Temple's inequality by Wick ordering in two dimensions

(a) A particle in two dimensions has H = −∇² + V with V = x⁴/10 + y⁴ − xy² + x² + y² (ħ²/2m = 1). E₀ is its lowest energy. Enclose E₀ from the mean and variance of H in a Gaussian.
(b) As in (a), with V = x⁴/5 + y⁴ − xy² + x² + y².
(c) As in (a), with V = 2x⁴ + y⁴ − xy² + x² + y².

Bounds are rounded outwards (lower ones down, upper ones up), and energy variances are rounded up. Gaps and percentages come from the rounded numbers as printed.

(a) The ground state is unchanged by every reversal of coordinates that keeps V; let E₁ be the next such level. With V₀ = x² + y²,
  V − V₀ = (1/10)(x² − 5y²/2)² + (3/8)(y² − 2/3)² + (1/2)(xy − y)² − 1/6
V₀'s first such excited state is the one that grows as x times its Gaussian, at 1 + 1 + 2 = 4, so E₁ ≥ 4 − 1/6 = 23/6 = ρ. If E₁ ≥ ρ, then (H − E₀)(H − ρ) ≥ 0, so a state of mean energy η < ρ and variance σ² gives Temple's bounds η − σ²/(ρ − η) ≤ E₀ ≤ η.

If a Gaussian φ² gives x the variance α, the Wick powers :x²: = x² − α, :x³: = x³ − 3αx and :x⁴: = x⁴ − 6αx² + 3α² are orthogonal, with ⟨(:xⁿ:)²⟩ = n!αⁿ. Mixed powers are their products. In them, the constant term of Hφ/φ is η and the rest gives σ².

Take φ = e^(−x²/2 − y²), with variances (1/2, 1/4). Then
  Hφ/φ = x⁴/10 + y⁴ − xy² − 3y² + 3
    = (1/10):x⁴: + :y⁴: − :xy²: + (3/10):x²: − (3/2):y²: − (1/4):x: + 201/80
  σ² = (1/10)²(3/2) + (3/32) + (1/16) + (3/10)²(1/2) + (3/2)²(1/8) + (1/4)²(1/2) ≤ 0.529
with 53% of that from :y²:. So η = 201/80 and E₀ ≥ 201/80 − 0.529/(23/6 − 201/80) > 2.111.

Take φ = e^(−3x²/5 − 9y²/10), with variances (5/12, 5/18). Then
  Hφ/φ = x⁴/10 + y⁴ − xy² − 11x²/25 − 56y²/25 + 3
    = (1/10):x⁴: + :y⁴: − :xy²: − (19/100):x²: − (43/75):y²: − (5/18):x: + 2141/864
  σ² = (1/10)²(625/864) + (625/4374) + (125/1944) + (19/100)²(25/72) + (43/75)²(25/162) + (5/18)²(5/12) ≤ 0.31
with 46% of that from :y⁴:. So η = 2141/864 and E₀ ≥ 2141/864 − 0.31/(23/6 − 2141/864) > 2.249.

So 2.249 ≤ E₀ ≤ 2.479, a gap of 9.5% of the zero-point energy. Numerically (uncertified) E₀ ≈ 2.4305. On the same scale the lower bounds 2.111 and 2.249 miss it by 13% and 7.5%, and the upper bounds 2.513 and 2.479 by 3.4% and 2.0%.

(b) With V₀ = x² + y²,
  V − V₀ = (1/5)(x² − 5y²/8 − 5/8)² + (59/64)(y² − 16x/59 − 13/59)² + (1/4)(xy − y)² + (43/236)(x − 13/43)² − 6/43
V₀'s first such excited state is the one that grows as x times its Gaussian, at 1 + 1 + 2 = 4, so E₁ ≥ 4 − 6/43 > 19/5 = ρ.

Take φ = e^(−x²/2 − y²), with variances (1/2, 1/4). Then
  Hφ/φ = x⁴/5 + y⁴ − xy² − 3y² + 3
    = (1/5):x⁴: + :y⁴: − :xy²: + (3/5):x²: − (3/2):y²: − (1/4):x: + 207/80
  σ² = (1/5)²(3/2) + (3/32) + (1/16) + (3/5)²(1/2) + (3/2)²(1/8) + (1/4)²(1/2) ≤ 0.709
with 40% of that from :y²:. So η = 207/80 and E₀ ≥ 207/80 − 0.709/(19/5 − 207/80) = 77707/38800 > 2.002.

Take φ = e^(−2x²/3 − 5y²/6), with variances (3/8, 3/10). Then
  Hφ/φ = x⁴/5 + y⁴ − xy² − 7x²/9 − 16y²/9 + 3
    = (1/5):x⁴: + :y⁴: − :xy²: − (59/180):x²: + (1/45):y²: − (3/10):x: + 4047/1600
  σ² = (1/5)²(243/512) + (243/1250) + (27/400) + (59/180)²(9/32) + (1/45)²(9/50) + (3/10)²(3/8) ≤ 0.345
with 56% of that from :y⁴:. So η = 4047/1600 and E₀ ≥ 4047/1600 − 0.345/(19/5 − 4047/1600) > 2.257.

So 2.257 ≤ E₀ ≤ 2.530, a gap of 11% of the zero-point energy. Numerically (uncertified) E₀ ≈ 2.4871. On the same scale the lower bounds 2.002 and 2.257 miss it by 20% and 9.3%, and the upper bounds 2.588 and 2.530 by 4.1% and 1.7%.

(c) With V₀ = 4x² + y²,
  V − V₀ = 2(x² − y²/8 − 3/4)² + (31/32)(y² − 14/31)² + (1/2)(xy − y)² − 41/31
V₀'s first such excited state is the one that grows as x times its Gaussian, at 2 + 1 + 4 = 7, so E₁ ≥ 7 − 41/31 > 28/5 = ρ.

Take φ = e^(−x² − y²), with variances (1/4, 1/4). Then
  Hφ/φ = 2x⁴ + y⁴ − xy² − 3x² − 3y² + 4
    = 2:x⁴: + :y⁴: − :xy²: − (3/2):y²: − (1/4):x: + 49/16
  σ² = 2²(3/32) + (3/32) + (1/32) + (3/2)²(1/8) + (1/4)²(1/4) ≤ 0.797
with 47% of that from :x⁴:. So η = 49/16 and E₀ ≥ 49/16 − 0.797/(28/5 − 49/16) > 2.748.

Take φ = e^(−x² − 7y²/8), with variances (1/4, 2/7). Then
  Hφ/φ = 2x⁴ + y⁴ − xy² − 3x² − 33y²/16 + 15/4
    = 2:x⁴: + :y⁴: − :xy²: − (39/112):y²: − (2/7):x: + 297/98
  σ² = 2²(3/32) + (384/2401) + (2/49) + (39/112)²(8/49) + (2/7)²(1/4) ≤ 0.616
with 61% of that from :x⁴:. So η = 297/98 and E₀ ≥ 297/98 − 0.616/(28/5 − 297/98) > 2.790.

So 2.790 ≤ E₀ ≤ 3.031, a gap of 8.1% of the zero-point energy. Numerically (uncertified) E₀ ≈ 2.9897. On the same scale the lower bounds 2.748 and 2.790 miss it by 8.1% and 6.7%, and the upper bounds 3.063 and 3.031 by 2.5% and 1.4%.